Second-order bounds on the C2–C3 π bond order in all-trans-decapentaene

All-trans-decapentaene, C₁₀H₁₂, has the SMILES C=C/C=C/C=C/C=C/C=C, whose order numbers its heavy atoms. It is held planar, with these (y, z) in Å and their images under (y, z) → (−y, −z): C1 (−0.24, 5.55), C2 (0.39, 4.35), C3 (−0.29, 3.07), C4 (0.35, 1.88), C5 (−0.32, 0.60), H on C1 (−1.33, 5.62), H on C1 (0.31, 6.48). The other hydrogens lie on the outer bisectors, with C–H = 1.09 Å. Ĥ is the Coulomb Hamiltonian of 8 of its 10 valence π electrons (64 electrons in all are frozen) in 8 orbitals: π₂² π₃² π₄² π₅² of Hartree–Fock (RHF) in 6-31G, and the lowest 4 of the 5 virtual π combinations closest to the STO-3G space. Its rounded integrals define a finite-basis problem, not the continuum one. Energies are in Eh, with totals counted from E(RHF) = −385.443 Eh. The Fock levels are π₂ −0.449 (17% each on C3 and C8), π₃ −0.397 (17% each on C2 and C9), π₄ −0.331 (18% each on C1 and C10), π₅ −0.255 (15% each on C3 and C8), π₆ 0.130 (15% each on C3 and C8), π₇ 0.223, π₈ 0.312 (18% each on C2 and C9) and π₉ 0.385 (17% each on C3 and C8). Percentages are uncertified weights of orbitals on atoms and, below, of vectors in excitations i → a of the RHF determinant (only the largest are listed).

ψ is the lowest of 900 ¹Ag states (in C₂h), and A is the C2–C3 π bond order, ½(u†v + v†u) summed over spin, for their atomic p_x orbitals u and v, averaged over its C₂h images. Operators are projected on these states. Atomic orbitals are the valence STO-3G functions, projected on all valence π orbitals, inactive ones included, and Löwdin-orthogonalized. Enclose ⟨A⟩ in ψ with a width quadratic in the error of the trial states φ: the normalized Møller–Plesset wavefunctions through a given order. A sharp floor under the second level may be used. Bounds are rounded outwards. Widths are taken from the printed bounds; other table entries, intermediate steps and diagnostics use unrounded values.

As exceptions, shares of the width and ratios quoted in the text come from the printed numbers. The bound s on the sine of φ's angle to ψ is rounded up.

The one-electron matrix of A has the rounded eigenvalues −0.246, −0.171, 0 (×4), 0.175, 0.247, and the frozen electrons add 0.142. Filling the unrounded ones from either end with 4 pairs gives A₋ = −0.7 ≤ A ≤ A₊ = 0.99. The second ¹Ag level (27% π₅² → π₆²), rounded down, is β = 0.175. A verified Cholesky factorization of Ĥ − β plus a rank-one term proves that only ψ lies below it (this step needs the whole matrix, and is not timed below). Let E and a be the means in φ, r = (Ĥ − E)φ, σ = ‖r‖ and f = (A − a)φ. By Temple and Eckart, the sine of φ's angle to ψ is at most s = σ/√(σ² + (β − E)²).

For x ⊥ φ, subtracting [Ĥ, |x⟩⟨φ| − |φ⟩⟨x|] from A leaves ⟨A⟩ unchanged since ψ is an eigenstate (the hypervirial theorem). In φ, the mean becomes a′ = a − 2⟨r, x⟩ and the spread ρ = ‖f − Kx‖, where K is Ĥ − E projected off φ. Splitting ψ along and across φ then puts ⟨A⟩ between a′ ∓ 2sρ + s²(A∓ − a′ ∓ 2σ‖x‖), and solving Kx ≈ f removes the term linear in s.

Order 6 has E = −0.0826 and σ = 0.007580, so s = 0.007580/√(0.007580² + 0.2576²) ≈ 0.0295. It has a = 0.35751, ‖f‖ = 0.3109 and ⟨r, f⟩ = −0.000232. On f, K has mean 0.45048 and root mean square 0.48545, so the best multiple is x = (0.45048/0.48545²) f = 1.91 f, with ρ = 0.3109×√(1 − (0.45048/0.48545)²) ≈ 0.116. With x minimizing ρ among m vectors f, Kf, …:
m | ms | ρ | ‖x‖ | a′ | 2sρ | lower | upper
0 | – | 0.311 | 0 | 0.35751 | 0.0183 | 0.338 | 0.377
1 | 5 | 0.116 | 0.594 | 0.35839 | 0.00682 | 0.350 | 0.366
2 | 18 | 0.0540 | 0.736 | 0.35916 | 0.00318 | 0.3550 | 0.3629
4 | 31 | 0.0141 | 0.802 | 0.35979 | 0.000832 | 0.3580 | 0.3612
8 | 48 | 0.00198 | 0.813 | 0.36002 | 0.000116 | 0.3589 | 0.3607
16 | 69 | 1.01×10⁻⁵ | 0.813 | 0.36004 | 5.96×10⁻⁷ | 0.3591 | 0.3606

At m = 16 the bounds are 0.36004 − 5.96×10⁻⁷ − 0.000865×(1.060 + 0.012) and 0.36004 + 5.96×10⁻⁷ + 0.000865×(0.630 + 0.012). The two terms in ρ are then 0.079% of the width, against 94% at m = 0. The last x is 20% π₂ → π₆, 17% π₅ → π₉ and 10% π₃ → π₇, and its largest contributions to a′ − a are 0.00029 (π₄ π₅ → π₆ π₇), 0.00024 (π₅² → π₆²) and 0.00020 (π₄² π₅² → π₆² π₇²).

Diagonalization gives 0.36008, from which these errors are counted. Each row uses the first m within 15% of its best width (before clipping to A's range), and the last column divides its width by 0.0160, the distance from RHF's 0.3441 to the uncertified true 0.3601 (A₋ or A₊ marks a bound no better than that):
φ | dimension | σ | s | error of a | of the last a′ | width at m = 0 | m used | lower | upper | relative width
RHF | 1 | 0.234 | 0.801 | −0.016 | 0.0012 | 1.7 | 1 | A₋ | A₊ | 110
order 1 | 81 | 0.107 | 0.409 | −0.015 | −0.0018 | 0.78 | 4 | 0.13 | 0.51 | 24
order 2 | 611 | 0.0587 | 0.227 | −0.012 | −0.0011 | 0.37 | 8 | 0.298 | 0.398 | 6.2
order 3 | 891 | 0.0348 | 0.135 | −0.0087 | −0.00050 | 0.21 | 8 | 0.338 | 0.373 | 2.2
order 4 | 900 | 0.0209 | 0.0811 | −0.0061 | −0.00023 | 0.12 | 8 | 0.352 | 0.365 | 0.81
order 6 | 900 | 0.00758 | 0.0295 | −0.0026 | −4.3×10⁻⁵ | 0.039 | 16 | 0.3591 | 0.3606 | 0.094
order 8 | 900 | 0.00275 | 0.0107 | −0.00092 | −7.1×10⁻⁶ | 0.014 | 16 | 0.35994 | 0.36015 | 0.013

From order 1 to order 8, s falls 38-fold, the plain width 56-fold and the corrected one 1800-fold. The RHF value, 0.344148, is first excluded by order 4, and order 8 proves that correlation in this space raises ⟨A⟩ by 0.01579 to 0.01601. Of the uncertified shift, 0.0160, changes of occupation (chiefly π₃ −0.053, π₄ −0.076, π₅ −0.108, π₆ +0.112 and π₇ +0.076) supply 0.0059. The other 0.0101 is off-diagonal, A_pq times the density matrix, with its largest terms from π₃–π₇ (2×0.0740×0.0198 ≈ 0.0029), π₄–π₈ (2×0.0710×0.0167 ≈ 0.0024) and π₄–π₆ (2×0.0470×0.0242 ≈ 0.0023).